A one-dimensional mixture of two Bose gases and one Fermi gas with contact repulsion

Spinless particles fill an infinite line, with ħ = 1, total density 1 and pair potentials λc δ(x − x′). We bound the ground-state energy per particle, E, at λ = 0.05, 0.2, 1 and 10.

Species | Density | Mass | c with A | c with B | c with C
A (boson) | 0.2 | 1 | 2 | 1 | 2
B (boson) | 0.7 | 1 | 1 | 3 | 1
C (fermion) | 0.1 | 2 | 2 | 1 | –

Bounds on E and e(γ) are rounded outwards (lower ones down, upper ones up). Gaps come from the printed numbers.

A Lieb–Liniger gas of density n, inverse mass μ and coupling g has the energy density μn³e(γ)/2, with γ = g/(μn). Here e rises from γ at weak coupling to π²/3, and is enclosed from its integral equation, at the unrounded γ. The lowest state of any symmetry is bosonic, so this is a lower bound for any set of species that share μ and g. Split H into such pieces, where the μ's of those that hold a species add to at most its 1/mass, and the g's of those that hold a pair to at most its λc. The pieces' energies add to a lower bound. Like fermions never meet, so their coupling counts as ∞.

λ | Piece | n | μ | g | γ | e(γ) ≥ | Energy
0.05 | ABC | 1 | 0.33 | 0.05 | 0.152 | 0.12796 | 0.021113
0.05 | AC | 0.3 | 0.166 | 0.05 | 1.00 | 0.64110 | 0.001437
0.05 | B | 0.7 | 0.67 | 0.1 | 0.213 | 0.17436 | 0.020035
0.05 | C | 0.1 | 0.004 | ∞ | ∞ | 3.2898 | 0.000007
So E ≥ 0.04259.
0.2 | ABC | 1 | 0.39 | 0.2 | 0.513 | 0.3738 | 0.07289
0.2 | AC | 0.3 | 0.11 | 0.12 | 3.64 | 1.506 | 0.00224
0.2 | A | 0.2 | 0.5 | 0.08 | 0.800 | 0.5371 | 0.00107
0.2 | B | 0.7 | 0.61 | 0.4 | 0.937 | 0.6077 | 0.06357
So E ≥ 0.1397. Unused coupling: AC 0.08.
1 | ABC | 1 | 0.46 | 1 | 2.17 | 1.109 | 0.2551
1 | AC | 0.3 | 0.0392 | 0.17 | 14.5 | 2.550 | 0.0013
1 | A | 0.2 | 0.5008 | 0.83 | 8.29 | 2.173 | 0.0044
1 | B | 0.7 | 0.54 | 2 | 5.29 | 1.815 | 0.1681
1 | C | 0.1 | 0.0008 | ∞ | ∞ | 3.289 | 1×10⁻⁶
So E ≥ 0.428. Unused coupling: AC 0.83.
10 | ABC | 1 | 0.5 | 5.6 | 11.2 | 2.388 | 0.5970
10 | AB | 0.9 | 0.495 | 4.37 | 9.81 | 2.297 | 0.4144
10 | A | 0.2 | 0.005 | 10.03 | 10000 | 3.288 | 0.0001
10 | B | 0.7 | 0.005 | 20.03 | 5720 | 3.287 | 0.0028
So E ≥ 1.014. Unused coupling: AB 0.03, AC 14.4, BC 4.4.

From above, a group of species shares one Lieb–Liniger wavefunction, with μ averaged over its particles and g over its pairs. Groups that overlap are independent, and add the mean field λc n n′ for each two of their species. Separate domains divide the line; n is then the density inside one, and its energy is weighted by its share.

λ | Group | Domain (share) | n | μ | g | γ | e(γ) ≤ | Energy
0.05 | A | 1 (1) | 0.2 | 1 | 0.1 | 0.500 | 0.36600 | 0.001464
0.05 | B | 1 (1) | 0.7 | 1 | 0.15 | 0.214 | 0.17516 | 0.030040
0.05 | C | 1 (1) | 0.1 | 0.5 | ∞ | ∞ | 3.2899 | 0.000822
Mean field adds 0.012500, so E ≤ 0.04483.
0.2 | A | 1 (1) | 0.2 | 1 | 0.4 | 2.00 | 1.0504 | 0.00420
0.2 | B | 1 (1) | 0.7 | 1 | 0.6 | 0.857 | 0.56721 | 0.09728
0.2 | C | 1 (1) | 0.1 | 0.5 | ∞ | ∞ | 3.2899 | 0.00082
Mean field adds 0.05000, so E ≤ 0.1523.
1 | AC | 1 (1) | 0.3 | 5/6 | ∞ | ∞ | 3.290 | 0.0370
1 | B | 1 (1) | 0.7 | 1 | 3 | 4.29 | 1.642 | 0.2816
Mean field adds 0.2100, so E ≤ 0.529.
10 | AB | 1 (0.91) | 90/91 | 1 | 610/27 | 22.8 | 2.786 | 1.2263
10 | C | 2 (0.09) | 10/9 | 0.5 | ∞ | ∞ | 3.290 | 0.1015
So E ≤ 1.328.

Method | λ = 0.05 | λ = 0.2 | λ = 1 | λ = 10
E ≥, pieces of one species (0.02 s per λ) | 0.03232 | 0.1022 | 0.291 | 0.528
E ≥, pieces of up to two species (0.06 s) | 0.04175 | 0.1365 | 0.411 | 0.906
E ≥, pieces of up to three species (0.07 s) | 0.04259 | 0.1397 | 0.428 | 1.014
E ≤, all independent | 0.04483 | 0.1523 | 0.542 | 3.029
E ≤, one group | 1.56269 | 1.5627 | 1.563 | 1.563
E ≤, all apart | 0.07736 | 0.2242 | 0.652 | 1.361
E ≤, best grouping | 0.04483 | 0.1523 | 0.529 | 1.328
best gap/upper bound | 5.0% | 8.3% | 19% | 24%